Entropy of a four-state model with anisotropic exclusions on the square lattice

Each site of the infinite square lattice is in one of the states a, b, c, d. Neighbours along x may not form the pairs bb, bd, cc, cd or dd, and neighbours along y may not form the pairs ab, ad or bc, in either order. All allowed configurations have weight 1. Bound κ = lim Z^(1/N), where Z sums these weights on a rectangle of N sites with free boundaries. The entropy per site is ln κ.

Bounds are rounded outwards (lower ones down, upper ones up), and the gaps between them come from the printed numbers.

Let λₙ and μₙ be the growth factors of Z per row on an open strip and on a cylinder, with rows of n sites along x. Building Z column by column instead uses a matrix S that is symmetric, because the weights are mirror symmetric. Rayleigh's principle for S, with half of a strip as trial vector, gives κ^(n−m) ≥ λₙ/λₘ for odd m < n, and tr Sⁿ gives κⁿ ≤ μₙ for even n (Calkin–Wilf).

Each growth factor is the top eigenvalue of a transfer matrix T. Rows equivalent under spatial symmetry form one class, as do those joined by a slash, which continue alike. Entry (i, j) sums the weights of all rows of class j that can follow one of class i. Rows that are forbidden, or that nothing can follow, are left out.

Strip of 1, on a, b, c, d: T = [1 0 1 0; 0 1 0 1; 1 0 1 1; 0 1 1 1] has the characteristic factor x² − 3x + 1, so λ₁ = (3 + √5)/2 ≈ 2.6180.
Strip of 2, on aa, ab/bc, ac, ad: T = [1 0 2 0; 0 2 0 1; 1 0 2 1; 0 2 1 1] has the characteristic factor x² − 3x − 2, so λ₂ = (3 + √17)/2 ≈ 3.5616. Closing it changes nothing, so μ₂ = λ₂.
Strip of 3, on aaa, aab/acb, aac, aad, aba/abc/cbc, aca, ada, bab/bcb, bac, bad, cac, cad, dad: T = [1 0 2 0 0 1 0 0 0 0 1 0 0; 0 2 0 1 0 0 0 0 1 0 0 1 0; 1 0 2 1 0 1 0 0 0 0 1 1 0; 0 2 1 1 0 0 0 0 1 0 1 1 0; 0 0 0 0 4 0 1 0 0 0 0 0 0; 1 0 2 0 0 1 1 0 0 0 1 0 0; 0 0 0 0 4 1 1 0 0 0 0 0 0; 0 0 0 0 0 0 0 2 0 2 0 0 1; 0 2 0 1 0 0 0 0 1 1 0 1 1; 0 0 0 0 0 0 0 2 1 2 0 1 1; 1 0 2 2 0 1 0 0 0 0 1 2 1; 0 2 1 1 0 0 0 0 1 1 1 2 1; 0 0 0 0 0 0 0 2 2 2 1 2 1] maps (123, 122, 187, 186, 7, 126, 24, 122, 186, 186, 290, 289, 289) to (913, 905, 1388, 1382, 52, 937, 178, 905, 1380, 1380, 2152, 2146, 2145), so 178/24 ≤ λ₃ ≤ 937/126. Numerically, λ₃ ≈ 7.4228.
Cylinder of 3, on aaa, aab/abc, aac, aad: T = [1 0 3 0; 0 3 0 1; 1 0 3 1; 0 3 1 1] has the characteristic factor x⁴ − 8x³ + 15x² + 4x − 3, so μ₃ ≈ 4.5105.
Cylinder of 4, on aaaa, aaab/aabc/acbc, aaac, aaad, abab/abcb/bcbc, abac, abad, acac, acad, adad: T = [1 0 4 0 0 0 0 2 0 0; 0 4 0 1 0 1 0 0 1 0; 1 0 4 1 0 0 0 2 1 0; 0 4 1 1 0 1 0 1 1 0; 0 0 0 0 4 0 2 0 0 1; 0 4 0 1 0 1 1 0 1 1; 0 0 0 0 4 1 2 0 1 1; 1 0 4 2 0 0 0 2 2 1; 0 4 1 1 0 1 1 1 2 1; 0 0 0 0 4 2 2 1 2 1] maps (27, 15, 33, 23, 13, 20, 19, 42, 32, 29) to (243, 135, 298, 210, 119, 183, 171, 382, 290, 265), so 243/27 ≤ μ₄ ≤ 119/13. Numerically, μ₄ ≈ 9.0690.

Each eigenvalue lies between a Rayleigh quotient and the largest ratio (Tv)ᵢ/vᵢ of a positive vector (Collatz–Wielandt), and what follows uses those enclosures unrounded, or the exact values. The table takes the best m, and gives the least gap so far in ln κ over the entropy, Δ ≈ 0.539 per site. The time at n = 5 includes finding μ₅.
n | m | κ ≥ | κ ≤ | gap/Δ | time
2 | 1 | 1.3603 | 1.8873 | 61% | <0.01 s
3 | 1 | 1.6838 | – | 21% | <0.01 s
4 | 1 | 1.6275 | 1.7354 | 5.6% | <0.01 s
5 | 3 | 1.7031 | – | 3.5% | 0.02 s
6 | 1 | 1.6730 | 1.7187 | 1.7% | 0.07 s
7 | 5 | 1.7088 | – | 1.1% | 0.1 s
8 | 3 | 1.6909 | 1.7155 | 0.73% | 3 s
9 | 7 | 1.7108 | – | 0.51% | 3 s

Parity matters here: λ₃/λ₂ = 2.084 exceeds κ and μ₃^(1/3) = 1.652 is below κ. The trial vector may also weight the states a, b, c, d along each side of the strip: (15, 14, 9, 10) lifts √(λ₃/λ₁) from 1.6838 to 1.7113, and (4, 3, 2, 3) lifts √(λ₅/λ₃) from 1.7031 to 1.7129. Strips and cylinders with rows along y give 1.709 ≤ κ ≤ 1.785 up to n = 6.

Altogether 1.7129 ≤ κ ≤ 1.7155, so 0.5381 ≤ ln κ ≤ 0.5398. With activities exp(∓0.2) for state a, μ₈ gives κ ≤ 1.5468 and κ ≤ 1.9431. By convexity, with κ ≥ 1.7129, its share ρ of the sites obeys 0.50 ≤ ρ ≤ 0.64.